Gap of a frustration-free condensate with 6 modes

N bosons with annihilators a, b, c, d, e, f have the Hamiltonian H/N, where H = 2B₁†B₁ + B₂†B₂ + B₃†B₃ + B₄†B₄ + 2B₅†B₅ + 2B₆†B₆ + 2B₇†B₇ + B₈†B₈ + 2B₉†B₉ + 2B₁₀†B₁₀ and
B₁ = ac − b²
B₂ = ad − 2bc
B₃ = ae − bd
B₄ = 2af − be
B₅ = bd − 2c²
B₆ = be − cd
B₇ = 2bf − ce
B₈ = 2ce − d²
B₉ = 4cf − de
B₁₀ = 2df − e²
Bound the least nonzero level Δ as N → ∞.

All bounds are rounded outwards (lower ones down, upper ones up). The percentage width comes from the printed bounds.

H is a sum of positive terms hᵢⱼ, one for each pair of particles. On monomials in the creation operators it acts by differentiation, and is an integer matrix. It conserves n(b) + 2n(c) + 3n(d) + 4n(e) + 5n(f). Two particles: H = [[2,−4], [−2,4]] on ac,b²; H = [[1,−2], [−2,4]] on ad,bc; H = [[1,−1,0], [−1,3,−8], [0,−4,16]] on ae,bd,c²; H = [[4,−2,0], [−2,3,−2], [0,−2,2]] on af,be,cd; H = [[8,−4,0], [−4,6,−4], [0,−2,2]] on bf,ce,d²; H = [[32,−8], [−8,2]] on cf,de; H = [[8,−8], [−4,4]] on df,e²; and H = 0 on any other pair. So a pair term has norm 34.

Upper bounds. A condensate φ on which every B vanishes has zero energy. Move one boson to an eigenvector of the weighted sum of ∇B∇Bᵀ/|φ|². That state is an eigenstate of H/N up to an error of order 1/√N, so each nonzero eigenvalue x is at least Δ. For example, by amplitudes a:b:c:d:e:f,
1:0:0:0:0:0 has [[0,0,0,0,0,0], [0,0,0,0,0,0], [0,0,2,0,0,0], [0,0,0,1,0,0], [0,0,0,0,1,0], [0,0,0,0,0,4]], x²(x − 1)²(x − 2)(x − 4) = 0, so Δ ≤ 1.
0:0:0:0:0:1 has [[4,0,0,0,0,0], [0,8,0,0,0,0], [0,0,32,0,0,0], [0,0,0,8,0,0], [0,0,0,0,0,0], [0,0,0,0,0,0]], x²(x − 4)(x − 8)²(x − 32) = 0, so Δ ≤ 4.
32:16:8:8:4:1 has [[212,−680,256,192,96,128], [−680,2552,−2128,−192,−96,−128], [256,−2128,5376,−2080,−128,0], [192,−192,−2080,2216,−992,−192], [96,−96,−128,−992,2432,−2304], [128,−128,0,−192,−2304,8704]]/1425, so Δ ≤ 1.291.
1:1:1:2:2:1 has [[14,−16,−2,0,0,4], [−16,44,−32,0,0,4], [−2,−32,102,−38,−8,24], [0,0,−38,38,−19,0], [0,0,−8,−19,50,−54], [4,4,24,0,−54,76]]/12, x²(144x⁴ − 3888x³ + 34683x² − 114257x + 112860) = 0, so Δ ≤ 1.737.
1:2:4:16:32:32 has [[5408,−2720,−56,−48,−96,128], [−2720,12128,−5608,−168,−336,448], [−56,−5608,39954,−10180,−3392,3840], [−48,−168,−10180,11309,−7442,3072], [−96,−336,−3392,−7442,8813,−4644], [128,448,3840,3072,−4644,2596]]/2325, so Δ ≤ 1.945.

Lower bounds. H² sums products of pair terms that coincide (≥ 0), share one particle (T) or are disjoint (R ≥ 0). If T + tR ≥ κH for n particles and some fixed t, averaging over the n-subsets of N particles gives T + tR(n − 3)/(N − 3) ≥ κH(N − 2)/(n − 2). For large N the left side is at most H², so Δ ≥ κ/(n − 2). For n = 3, κ is the least generalized eigenvalue away from the zero mode. On the worst classes of connected states on which H acts:
a²d,abc,b³: H = [[2,−2,0], [−4,6,−12], [0,−2,12]], T = [[2,−6,24], [−12,36,−144], [8,−24,96]], κ(κ − 9) = 0, κ = 0
acf,ade,b²f,bce,bd²,c²d: H = [[38,−8,−4,−2,0,0], [−8,4,0,−2,−2,0], [−2,0,20,−4,0,0], [−2,−2,−8,13,−4,−4], [0,−1,0,−2,8,−8], [0,0,0,−2,−8,20]], T = [[400,−60,−192,−56,24,0], [−60,11,48,−4,−8,16], [−96,24,256,−72,0,16], [−56,−4,−144,128,−16,−80], [12,−4,0,−8,42,−64], [0,8,16,−40,−64,168]], 1061κ⁵ − 40822κ⁴ + 548613κ³ − 2996726κ² + 5551408κ − 841024 = 0, κ = 0.1659
adf,ae²,bcf,bde,c²e,cd²: H = [[13,−8,−2,−2,0,0], [−4,6,0,−1,0,0], [−2,0,44,−8,−8,0], [−2,−2,−8,8,−8,−4], [0,0,−4,−4,28,−4], [0,0,0,−2,−4,6]], T = [[88,−52,−88,−4,32,0], [−26,18,16,−2,0,4], [−88,32,848,−108,−400,48], [−4,−4,−108,47,−56,−4], [16,0,−200,−28,456,−88], [0,4,24,−2,−88,32]], 1153κ⁵ − 50545κ⁴ + 700879κ³ − 3642190κ² + 6076448κ − 162112 = 0, κ = 0.02712
aef,bdf,be²,c²f,cde,d³: H = [[5,−1,−4,0,0,0], [−1,19,−8,−8,−4,0], [−2,−4,10,0,−2,0], [0,−4,0,80,−8,0], [0,−4,−4,−16,10,−12], [0,0,0,0,−2,6]], T = [[12,−4,−24,0,8,0], [−4,224,−116,−576,20,0], [−12,−58,66,64,−14,24], [0,−288,64,4096,−432,96], [8,20,−28,−864,140,−96], [0,0,8,32,−16,24]], 181κ⁵ − 12729κ⁴ + 193100κ³ − 961408κ² + 1201472κ + 759040 = 0, κ = −0.4525
af²,bef,cdf,ce²,d²e: H = [[8,−2,0,0,0], [−4,11,−2,−8,0], [0,−2,42,−8,−16], [0,−4,−4,16,−4], [0,0,−8,−4,6]], T = [[32,−24,0,16,0], [−48,68,−64,−88,48], [0,−64,736,−288,−192], [16,−44,−144,168,8], [0,24,−96,8,32]], 19κ⁴ − 587κ³ + 4524κ² − 5488κ − 14080 = 0, κ = −1.196
That proves nothing.
For n = 4, t = 1, κ is the least generalized eigenvalue away from the zero mode. On the worst classes of connected states on which H acts:
a³d,a²bc,ab³: H = [[3,−2,0], [−6,8,−12], [0,−4,12]], T + R = [[6,−12,24], [−36,80,−168], [24,−56,120]], κ² − 12κ + 4 = 0, κ = 6 − 4√2
a³e,a²bd,a²c²,ab²c,b⁴: H = [[3,−1,0,0,0], [−3,5,−8,−4,0], [0,−4,24,−4,0], [0,−4,−8,14,−24], [0,0,0,−2,24]], T + R = [[6,−4,0,4,0], [−12,24,−48,−24,96], [0,−24,304,−112,96], [12,−24,−224,216,−768], [0,8,16,−64,480]], 4κ⁴ − 167κ³ + 2066κ² − 7840κ + 7552 = 0, κ = 1.463
the 8 states connected to a²bf: κ = 2.079
the 9 states connected to a²cf: κ = 1.468
the 11 states connected to a²df: κ = 1.744
the 11 states connected to a²ef: κ = 1.892
the 12 states connected to a²f²: κ = 1.830
the 11 states connected to abf²: κ = 1.638
the 11 states connected to acf²: κ = 0.6400
the 9 states connected to adf²: κ = −0.4674
the 8 states connected to aef²: κ = −0.2432
That proves nothing.

Lower bounds on Δ as n grows. Knabe's version uses only the n-particle gap ε and the pair term's norm, and the other columns are κ/(n − 2):
n | largest matrix | gap ε of H ≥ | Knabe (ε − 34)/(n − 2) | t = 0 | t = 1 | t = 100 | seconds
3 | 6 | 2.75 | none | fails (≈ −1.2) | fails (≈ −1.2) | fails (≈ −1.2) | 0.05
4 | 12 | 3.604 | none | fails (≈ −0.29) | fails (≈ −0.23) | 0.0235 | 0.1
5 | 20 | 4.438 | none | 0.0421 | 0.166 | 0.282 | 0.2
7 | 49 | 6.054 | none | 0.423 | 0.423 | 0.423 | 0.4
10 | 141 | 8.389 | none | 0.546 | 0.546 | 0.546 | 1

So 0.546 ≤ Δ ≤ 1, a width of 45% of the upper bound. A worst state (uncertified) at n = 10, t = 100 has mean composition 86:6:<1:8:≈0:≈0%, against 100:0:0:0:0:0% for the best condensate above.